A one-dimensional mixture of one Bose gas and two Fermi gases with contact repulsion

Spinless particles fill an infinite line, with ħ = 1, total density 1 and pair potentials λc δ(x − x′). We bound the ground-state energy per particle, E, at λ = 0.02, 0.2, 1 and 10.

Species | Density | Mass | c with A | c with B | c with C
A (boson) | 0.2 | 1 | 4 | 2 | 0
B (fermion) | 0.4 | 2 | 2 | – | 2
C (fermion) | 0.4 | 5 | 0 | 2 | –

Bounds on E and e(γ) are rounded outwards (lower ones down, upper ones up). Gaps come from the printed numbers.

A Lieb–Liniger gas of density n, inverse mass μ and coupling g has the energy density μn³e(γ)/2, with γ = g/(μn). Here e rises from γ at weak coupling to π²/3, and is enclosed from its integral equation, at the unrounded γ. The lowest state of any symmetry is bosonic, so this is a lower bound for any set of species that share μ and g. Split H into such pieces, where the μ's of those that hold a species add to at most its 1/mass, and the g's of those that hold a pair to at most its λc. The pieces' energies add to a lower bound. Like fermions never meet, so their coupling counts as ∞.

λ | Piece | n | μ | g | γ | e(γ) ≥ | Energy
0.02 | AB | 0.6 | 0.013 | 0.04 | 5.13 | 1.789 | 0.00251
0.02 | BC | 0.8 | 0.012 | 0.04 | 4.17 | 1.618 | 0.00497
0.02 | A | 0.2 | 0.987 | 0.04 | 0.203 | 0.1665 | 0.00066
0.02 | B | 0.4 | 0.475 | ∞ | ∞ | 3.289 | 0.04999
0.02 | C | 0.4 | 0.188 | ∞ | ∞ | 3.289 | 0.01979
So E ≥ 0.0779.
0.2 | AB | 0.6 | 0.13 | 0.4 | 5.13 | 1.789 | 0.0251
0.2 | BC | 0.8 | 0.12 | 0.4 | 4.17 | 1.618 | 0.0497
0.2 | A | 0.2 | 0.87 | 0.4 | 2.30 | 1.149 | 0.0040
0.2 | B | 0.4 | 0.25 | ∞ | ∞ | 3.289 | 0.0263
0.2 | C | 0.4 | 0.08 | ∞ | ∞ | 3.289 | 0.0084
So E ≥ 0.113.
1 | AB | 0.6 | 0.3 | 2 | 11.1 | 2.383 | 0.0772
1 | BC | 0.8 | 0.2 | 2 | 12.5 | 2.461 | 0.1260
1 | A | 0.2 | 0.7 | 2 | 14.3 | 2.543 | 0.0071
So E ≥ 0.210.
10 | AB | 0.6 | 0.3 | 20 | 111 | 3.1745 | 0.10285
10 | BC | 0.8 | 0.2 | 20 | 125 | 3.1870 | 0.16317
10 | A | 0.2 | 0.7 | 20 | 143 | 3.1996 | 0.00896
So E ≥ 0.274.

From above, a group of species shares one Lieb–Liniger wavefunction, with μ averaged over its particles and g over its pairs. Groups that overlap are independent, and add the mean field λc n n′ for each two of their species. Separate domains divide the line; n is then the density inside one, and its energy is weighted by its share.

λ | Group | Domain (share) | n | μ | g | γ | e(γ) ≤ | Energy
0.02 | A | 1 (1) | 0.2 | 1 | 0.08 | 0.400 | 0.3030 | 0.00121
0.02 | B | 1 (1) | 0.4 | 0.5 | ∞ | ∞ | 3.290 | 0.05264
0.02 | C | 1 (1) | 0.4 | 0.2 | ∞ | ∞ | 3.290 | 0.02106
Mean field adds 0.00960, so E ≤ 0.0846.
0.2 | A | 1 (1) | 0.2 | 1 | 0.8 | 4.00 | 1.5845 | 0.00634
0.2 | B | 1 (1) | 0.4 | 0.5 | ∞ | ∞ | 3.2899 | 0.05264
0.2 | C | 1 (1) | 0.4 | 0.2 | ∞ | ∞ | 3.2899 | 0.02106
Mean field adds 0.09600, so E ≤ 0.177.
1 | A | 1 (0.45) | 4/9 | 1 | 4 | 9.00 | 2.235 | 0.0441
1 | C | 1 (0.45) | 8/9 | 0.2 | ∞ | ∞ | 3.290 | 0.1040
1 | B | 2 (0.55) | 8/11 | 0.5 | ∞ | ∞ | 3.290 | 0.1740
So E ≤ 0.323.
10 | A | 1 (0.46) | 10/23 | 1 | 40 | 92.0 | 3.152 | 0.0596
10 | C | 1 (0.46) | 20/23 | 0.2 | ∞ | ∞ | 3.290 | 0.0995
10 | B | 2 (0.54) | 20/27 | 0.5 | ∞ | ∞ | 3.290 | 0.1805
So E ≤ 0.340.

Method | λ = 0.02 | λ = 0.2 | λ = 1 | λ = 10
E ≥, pieces of one species (0.1 s per λ) | 0.0749 | 0.080 | 0.084 | 0.086
E ≥, pieces of up to two species (0.05 s) | 0.0779 | 0.113 | 0.210 | 0.274
E ≥, pieces of up to three species (0.1 s) | 0.0779 | 0.113 | 0.210 | 0.274
E ≤, all independent | 0.0846 | 0.177 | 0.565 | 4.887
E ≤, one group | 0.7896 | 0.790 | 0.790 | 0.790
E ≤, all apart | 0.3358 | 0.454 | 0.590 | 0.685
E ≤, best grouping | 0.0846 | 0.177 | 0.323 | 0.340
best gap/upper bound | 7.9% | 36% | 35% | 19%